One electron on the bare nuclei of C₂H₅Cl (SMILES CCCl)

The 8 nuclei of C₂H₅Cl are fixed by this idealized Z-matrix, in bohr and degrees:
C1
C2 C1 2.85
Cl3 C2 3.35 C1 111
H4 C1 2.05 C2 110 Cl3 180
H5 C1 2.05 C2 111 Cl3 −60
H6 C1 2.05 C2 111 Cl3 60
H7 C2 2.05 C1 111 H4 60
H8 C2 2.05 C1 111 H4 −60
One nonrelativistic electron in ℝ³ has H = −½Δ − Σ Zᵢ/rᵢ in atomic units. We enclose the deepest levels of this ion, C₂H₅Cl³³⁺.

Bounds are rounded outwards (lower ones down, upper ones up). Percentages come from the printed numbers.

Near a nucleus Z, the other 7 attract by Φ + U₁ + U₂ + …, where the multipole Uₗ has the angular mean square (Mₗrˡ)²/(2l+1), so M₁ is the field. Its 1s level should be near e = −Z²/2 − Φ. Distances are shown rounded, but all sums use them unrounded.
Cl3: Φ = 6/5.12 + 6/3.35 + 1/6.94 + 2×1/5.51 + 2×1/4.43 ≈ 3.922, so e ≈ −148.422. The fields, 0.53 from C2, 0.23 from C1, 0.051 from H7, 0.051 from H8 and 3 more, combine to M₁ = 0.898; M₂ = 0.211 and M₃ = 0.053.

Cutting space into disjoint balls and their exterior, with Neumann conditions, lowers every level. For a nucleus alone in a ball of radius d, the slopes of hydrogen's regular s and p solutions at Zd give floors, in units of Z²: Cl (d = 0.9) has its first two levels above −0.501×289 and −0.126×289; C (d = 0.7) has no level under −0.522×36; H (d = 0.6) has no level under −2.557. In Cl3's ball the others attract by at most Σ Z/(distance − 0.9) ≈ 6/4.22 + 6/2.45 + 1/6.04 + 2×1/4.61 + 2×1/3.53, which rounds up to 5.1. The exterior's potential is harmonic, so it is lowest on some ball's surface. For each ball, here are that attraction, the floors under its first two levels, and the floor under the potential on its surface.
ball | others | first | second | surface
C1 | 9.5 | −28.3 | – | −18.1
C2 | 11.6 | −30.4 | – | −20.2
Cl3 | 5.1 | −149.9 | −41.6 | −24.0
H7 (the worst H) | 11.4 | −14.0 | – | −13.1
So at most one level lies under ρ = −41.6, set by Cl3's second level, and the ground energy is at least −149.9, against −578 for the united atom. The balls tried give no ρ a full hartree above the 1s levels of C, so those aren't enclosed.

With that count, Temple's lower bound lies about σ²/(−41.6 − e) under the energy of a trial function with variance σ². A plain 1s has σ² ≈ M₁²/Z² + 9M₂²/2Z⁴ + 45M₃²/Z⁶. The factor 1 + Σ Uₗ(1/(lZ²) + r/((l+1)Z)), over l ≤ L, cancels those multipoles and gains about 9M₁²/4Z⁴ + 15M₂²/2Z⁶ + 525M₃²/8Z⁸.
Cl3: σ² ≈ 0.898²/289 + 0.211²/18560 + 0.053²/536390 ≈ 0.0028, and with every remainder bounded it is at most 0.0028, costing 0.0028/107 = 2.6×10⁻⁵. Polarizing gains 2.2×10⁻⁵ + 1.4×10⁻⁸ + 2.6×10⁻¹¹, and leaves σ² ≤ 2.6×10⁻⁶, 9.1×10⁻⁹, 3.5×10⁻⁹ for L = 1, 2, 3.

Temple's and Ritz's bounds take 90 ms of interval arithmetic. The table has the level's enclosure without polarization, its widths before rounding as L grows, and the best enclosure.
level | near | L=0 | widths at L=1, 2, 3 | best | width/Φ
1 | Cl3 | [−148.421910, −148.421883] | 2×10⁻⁸, 9×10⁻¹¹, 4×10⁻¹¹ | [−148.421904967, −148.421904966] | 3×10⁻⁸%

To more digits Cl3's e is in [−148.4218833, −148.4218832], so level 1 lies between 2.16×10⁻⁵ and 2.18×10⁻⁵ below it. The balls' −149.9 was 1.0% too low.